Kerr modes with hopping on a graph of five sites and five bonds

The a are boson annihilation operators, with no limit on the numbers n = a†a. Enclose the lowest eigenvalue E₀ of
  (a) H = 2a₁†a₁ + 2a₂†a₂ − 8a₃†a₃ + 4a₄†a₄ + 4a₅†a₅ + 3a₁†²a₁² + a₂†²a₂² + 2a₃†²a₃² + a₄†²a₄² + a₅†²a₅² − (2a₂†a₁ + 3a₁² + 2a₃†a₂ + 2a₄†a₂ + 2a₅†a₂ + 4a₃² + 4a₅†a₄ + 4a₄² + 4a₅² + h.c.)
  (b) H = −2a₁†a₁ − 2a₂†a₂ + 6a₃†a₃ + 6a₄†a₄ + 6a₅†a₅ + 3a₁†²a₁² + a₂†²a₂² + a₃†²a₃² + 3a₄†²a₄² + a₅†²a₅² − (3a₂†a₁ + 8a₁² + 2a₃†a₂ + 2a₄†a₂ + 2a₅†a₂ + 8a₂² + 3a₃² + 3a₅†a₄ + 3a₄² + 8a₅² + h.c.)
  (c) H = 6a₁†a₁ + 6a₂†a₂ + 6a₃†a₃ + 6a₄†a₄ + 6a₅†a₅ + 3a₁†²a₁² + a₂†²a₂² + a₃†²a₃² + a₄†²a₄² + a₅†²a₅² − (6a₂†a₁ + 4a₁² + 3a₃†a₂ + 4a₄†a₂ + 4a₅†a₂ + 6a₂² + 6a₅†a₄ + h.c.)

Bounds are rounded outwards (lower ones down, upper ones up). Percentages come from the rounded numbers as printed.

(a) With |A|² = A†A, put each term that changes the n's into a square:
  (1/3)|3a₁ − 2a₂|² = 3a₁†a₁ + (4/3)a₂†a₂ − (2a₂†a₁ + h.c.)
  2|a₂ − a₃|² = 2a₂†a₂ + 2a₃†a₃ − (2a₃†a₂ + h.c.)
  2|a₂ − a₄|² = 2a₂†a₂ + 2a₄†a₄ − (2a₄†a₂ + h.c.)
  (1/6)|4a₂ − 3a₅|² = (8/3)a₂†a₂ + (3/2)a₅†a₅ − (2a₅†a₂ + h.c.)
  4|a₄ − a₅|² = 4a₄†a₄ + 4a₅†a₅ − (4a₅†a₄ + h.c.)
  (3/20)|−5 + 4a₁²|² = 15/4 + (12/5)a₁†²a₁² − (3a₁² + h.c.)
  |−4 + a₃²|² = 16 + a₃†²a₃² − (4a₃² + h.c.)
  (4/5)|−5 + a₄²|² = 20 + (4/5)a₄†²a₄² − (4a₄² + h.c.)
  (4/5)|−5 + a₅²|² = 20 + (4/5)a₅†²a₅² − (4a₅² + h.c.)
Since a†²a² = n(n − 1), what is left is −239/4 and a function of each whole number n:
  (3/5)n₁(n₁ − 1) − n₁ ≥ −1, at n₁ = 1
  n₂(n₂ − 1) − 6n₂ ≥ −12, at n₂ = 3
  n₃(n₃ − 1) − 10n₃ ≥ −30, at n₃ = 5
  (1/5)n₄(n₄ − 1) − 2n₄ ≥ −6, at n₄ = 5
  (1/5)n₅(n₅ − 1) − (3/2)n₅ ≥ −18/5, at n₅ = 4
The squares are nonnegative, so adding all this gives E₀ ≥ −112.35.

For an upper bound, take coherent states with α = (1.2, 1.8, 2.2, 2.2, 2.2), which replace each a and a† by its α. Then ⟨H⟩ = 2·1.44 + 2·3.24 − 8·4.84 + 4·4.84 + 4·4.84 + 3·2.0736 + 10.4976 + 2·23.4256 + 23.4256 + 23.4256 − 4·2.16 − 6·1.44 − 4·3.96 − 4·3.96 − 4·3.96 − 8·4.84 − 8·4.84 − 8·4.84 − 8·4.84 = −99.8992.

Hence −112.35 ≤ E₀ ≤ −99.8992, a gap of 12% of the trial energy's depth below the vacuum (at 0).

(b) Take
  (3/2)|2a₁ − a₂|² = 6a₁†a₁ + (3/2)a₂†a₂ − (3a₂†a₁ + h.c.)
  (2/3)|a₂ − 3a₃|² = (2/3)a₂†a₂ + 6a₃†a₃ − (2a₃†a₂ + h.c.)
  |a₂ − 2a₄|² = a₂†a₂ + 4a₄†a₄ − (2a₄†a₂ + h.c.)
  |a₂ − 2a₅|² = a₂†a₂ + 4a₅†a₅ − (2a₅†a₂ + h.c.)
  (1/2)|3a₄ − 2a₅|² = (9/2)a₄†a₄ + 2a₅†a₅ − (3a₅†a₄ + h.c.)
  2|−4 + a₁²|² = 32 + 2a₁†²a₁² − (8a₁² + h.c.)
  (8/11)|−11 + a₂²|² = 88 + (8/11)a₂†²a₂² − (8a₂² + h.c.)
  |−3 + a₃²|² = 9 + a₃†²a₃² − (3a₃² + h.c.)
  (1/2)|−3 + 2a₄²|² = 9/2 + 2a₄†²a₄² − (3a₄² + h.c.)
  |−8 + a₅²|² = 64 + a₅†²a₅² − (8a₅² + h.c.)
What is left is −395/2 and
  n₁(n₁ − 1) − 8n₁ ≥ −20, at n₁ = 4
  (3/11)n₂(n₂ − 1) − (37/6)n₂ ≥ −38, at n₂ = 12
  nothing on site 3
  n₄(n₄ − 1) − (5/2)n₄ ≥ −3, at n₄ = 2
  nothing on site 5
So E₀ ≥ −517/2 = −258.5.

For an upper bound, take coherent states with α = (2, 3.5, 1.5, 1.5, 2.5). Then ⟨H⟩ = −2·4 − 2·12.25 + 6·2.25 + 6·2.25 + 6·6.25 + 3·16 + 150.0625 + 5.0625 + 3·5.0625 + 39.0625 − 6·7 − 16·4 − 4·5.25 − 4·5.25 − 4·8.75 − 16·12.25 − 6·2.25 − 6·3.75 − 6·2.25 − 16·6.25 = −239.125.

Hence −258.5 ≤ E₀ ≤ −239.125, a gap of 8.1% of the trial energy's depth below the vacuum (at 0).

(c) Take
  3|2a₁ − a₂|² = 12a₁†a₁ + 3a₂†a₂ − (6a₂†a₁ + h.c.)
  (3/10)|2a₂ − 5a₃|² = (6/5)a₂†a₂ + (15/2)a₃†a₃ − (3a₃†a₂ + h.c.)
  (2/3)|2a₂ − 3a₄|² = (8/3)a₂†a₂ + 6a₄†a₄ − (4a₄†a₂ + h.c.)
  (2/3)|2a₂ − 3a₅|² = (8/3)a₂†a₂ + 6a₅†a₅ − (4a₅†a₂ + h.c.)
  6|a₄ − a₅|² = 6a₄†a₄ + 6a₅†a₅ − (6a₅†a₄ + h.c.)
  (2/5)|−5 + 2a₁²|² = 10 + (8/5)a₁†²a₁² − (4a₁² + h.c.)
  (3/4)|−8 + a₂²|² = 48 + (3/4)a₂†²a₂² − (6a₂² + h.c.)
What is left is −58 and
  (7/5)n₁(n₁ − 1) − 6n₁ ≥ −48/5, at n₁ = 3
  (1/4)n₂(n₂ − 1) − (53/15)n₂ ≥ −214/15, at n₂ = 8
  n₃(n₃ − 1) − (3/2)n₃ ≥ −3/2, at n₃ = 1
  n₄(n₄ − 1) − 6n₄ ≥ −12, at n₄ = 3
  n₅(n₅ − 1) − 6n₅ ≥ −12, at n₅ = 3
So E₀ ≥ −3221/30 ≥ −107.3667.

For an upper bound, take coherent states with α = (1.4, 2.8, 1, 1.8, 1.8). Then ⟨H⟩ = 6·1.96 + 6·7.84 + 6 + 6·3.24 + 6·3.24 + 3·3.8416 + 61.4656 + 1 + 10.4976 + 10.4976 − 12·3.92 − 8·1.96 − 6·2.8 − 8·5.04 − 8·5.04 − 12·7.84 − 12·3.24 = −94.4544.

Hence −107.3667 ≤ E₀ ≤ −94.4544, a gap of 14% of the trial energy's depth below the vacuum (at 0).